A characteristic polynomial for two electrons on a hexagon

The bonds ⟨ij⟩ are 1–2, 1–6, 2–3, 3–4, 4–5, 5–6. An up and a down electron hop with amplitude −t, and have energy U on the same site and V on bonded sites. Enclose the lowest eigenvalue E₀ for
  (a) t = 3; U = −2; V = 0
  (b) t = 1; U = −4; V = 3
  (c) t = 3; U = 2; V = −1
  (d) t = 1; U = 12; V = 0

Bounds are rounded outwards (lower ones down, upper ones up). Percentages come from the rounded numbers as printed.

(a) Let ψ depend on the particles' sites, in the order named. No off-diagonal element is positive, so by Perron–Frobenius some ground state is nonnegative and has every symmetry. Up to the site permutations (1 2 3 4 5 6) and (1 3)(4 6), and exchanging the electrons, the amplitudes (with their weights) are ψ₁ on [1,1] (6), ψ₂ on [1,2] (12), ψ₃ on [1,3] (12), ψ₄ on [1,4] (6). The weight w counts the configurations that share an amplitude. H is symmetric for the squared norm Σ wψ², and ⟨H⟩ = Σ wψ(Hψ)/Σ wψ². On the amplitudes, H acts as
  (Hψ)₁ = −2ψ₁ − 12ψ₂
  (Hψ)₂ = −6ψ₁ − 6ψ₃
  (Hψ)₃ = −6ψ₂ − 6ψ₄
  (Hψ)₄ = −12ψ₃
The sums of the principal minors, size by size, are −2; −72 − 36 − 72 = −180; 72 + 144 = 216; 5184. So q(x) = det(x − H) = x⁴ + 2x³ − 180x² − 216x + 5184.

Expand about a whole number just below the spectrum: q(−13 + u) = u⁴ − 50u³ + 756u² − 3310u + 1739. The roots u are real because H is Hermitian, and positive because the signs alternate. With cₖ the coefficient of uᵏ, Σ 1/u = −c₁/c₀ and Σ 1/u² = (c₁² − 2c₀c₂)/c₀², and each sum exceeds the term of the lowest root. Σ 1/u = 3310/1739 gives E₀ ≥ −12.4747 (Newton's step), and Σ 1/u² = (3310² − 2·1739·756)/1739² gives E₀ ≥ −13 + 1739/√8326732 ≥ −12.3974. The quotient of the sums is a weighted mean of the roots, so E₀ ≤ −13 + 3310·1739/8326732 ≤ −12.3087. The trial state ψ = (8, 7, 6, 6) has Hψ = (−100, −84, −78, −72) and ⟨H⟩ = (−4800 − 7056 − 5616 − 2592)/(384 + 588 + 432 + 216) = −1672/135 ≤ −12.3851.

Hence −12.3974 ≤ E₀ ≤ −12.3851, a gap of 0.12% of the trial energy's depth below the best unsymmetrized configuration (at −2). Numerically (uncertified) E₀ ≈ −12.3941, so the upper bound has 73% of the slack.

(b) Now
  (Hψ)₁ = −4ψ₁ − 4ψ₂
  (Hψ)₂ = −2ψ₁ + 3ψ₂ − 2ψ₃
  (Hψ)₃ = −2ψ₂ − 2ψ₄
  (Hψ)₄ = −4ψ₃
The minors add to −4 + 3 = −1; −20 − 4 − 8 = −32; 16 + 32 − 24 = 24; 160. So q(x) = x⁴ + x³ − 32x² − 24x + 160.

Now q(−6 + u) = u⁴ − 23u³ + 166u² − 396u + 232. Σ 1/u = 99/58 gives E₀ ≥ −5.4142, and Σ 1/u² = (396² − 2·232·166)/232² gives E₀ ≥ −6 + 232/√79792 ≥ −5.1787. Their quotient gives E₀ ≤ −6 + 396·232/79792 ≤ −4.8486. The trial state ψ = (7, 2, 1, 1) has Hψ = (−36, −10, −6, −4) and ⟨H⟩ = (−1512 − 240 − 72 − 24)/(294 + 48 + 12 + 6) = −77/15 ≤ −5.1333.

Hence −5.1787 ≤ E₀ ≤ −5.1333, a gap of 4.0% of the trial energy's depth below the best unsymmetrized configuration (at −4). Numerically E₀ ≈ −5.1392, so the lower bound has 87% of the slack.

(c) Now
  (Hψ)₁ = 2ψ₁ − 12ψ₂
  (Hψ)₂ = −6ψ₁ − ψ₂ − 6ψ₃
  (Hψ)₃ = −6ψ₂ − 6ψ₄
  (Hψ)₄ = −12ψ₃
The minors add to 2 − 1 = 1; −74 − 36 − 72 = −182; −72 − 144 + 72 = −144; 5328. So q(x) = x⁴ − x³ − 182x² + 144x + 5328.

Now q(−13 + u) = u⁴ − 53u³ + 871u² − 4419u + 3456. Σ 1/u = 491/384 gives E₀ ≥ −12.2180, and Σ 1/u² = (4419² − 2·3456·871)/3456² gives E₀ ≥ −13 + 3456/√13507209 ≥ −12.0597. Their quotient gives E₀ ≤ −13 + 4419·3456/13507209 ≤ −11.8693. The trial state ψ = (4, 5, 5, 5) has Hψ = (−52, −59, −60, −60) and ⟨H⟩ = (−1248 − 3540 − 3600 − 1800)/(96 + 300 + 300 + 150) = −566/47 ≤ −12.0425.

Hence −12.0597 ≤ E₀ ≤ −12.0425, a gap of 0.16% of the trial energy's depth below the best unsymmetrized configuration (at −1). Numerically E₀ ≈ −12.0502, so the lower bound has 55% of the slack.

(d) Now
  (Hψ)₁ = 12ψ₁ − 4ψ₂
  (Hψ)₂ = −2ψ₁ − 2ψ₃
  (Hψ)₃ = −2ψ₂ − 2ψ₄
  (Hψ)₄ = −4ψ₃
The minors add to 12; −8 − 4 − 8 = −20; −48 − 96 = −144; 64. So q(x) = x⁴ − 12x³ − 20x² + 144x + 64.

Now q(−4 + u) = u⁴ − 28u³ + 220u² − 528u + 192. Σ 1/u = 11/4 gives E₀ ≥ −3.6364, and Σ 1/u² = (528² − 2·192·220)/192² gives E₀ ≥ −4 + 192/√194304 ≥ −3.5645. Their quotient gives E₀ ≤ −4 + 528·192/194304 ≤ −3.4782. The trial state ψ = (1, 4, 6, 7) has Hψ = (−4, −14, −22, −24) and ⟨H⟩ = (−24 − 672 − 1584 − 1008)/(6 + 192 + 432 + 294) = −274/77 ≤ −3.5584.

Hence −3.5645 ≤ E₀ ≤ −3.5584, a gap of 0.17% of the trial energy's depth below the best unsymmetrized configuration (at 0). Numerically E₀ ≈ −3.56022, so the lower bound has 70% of the slack.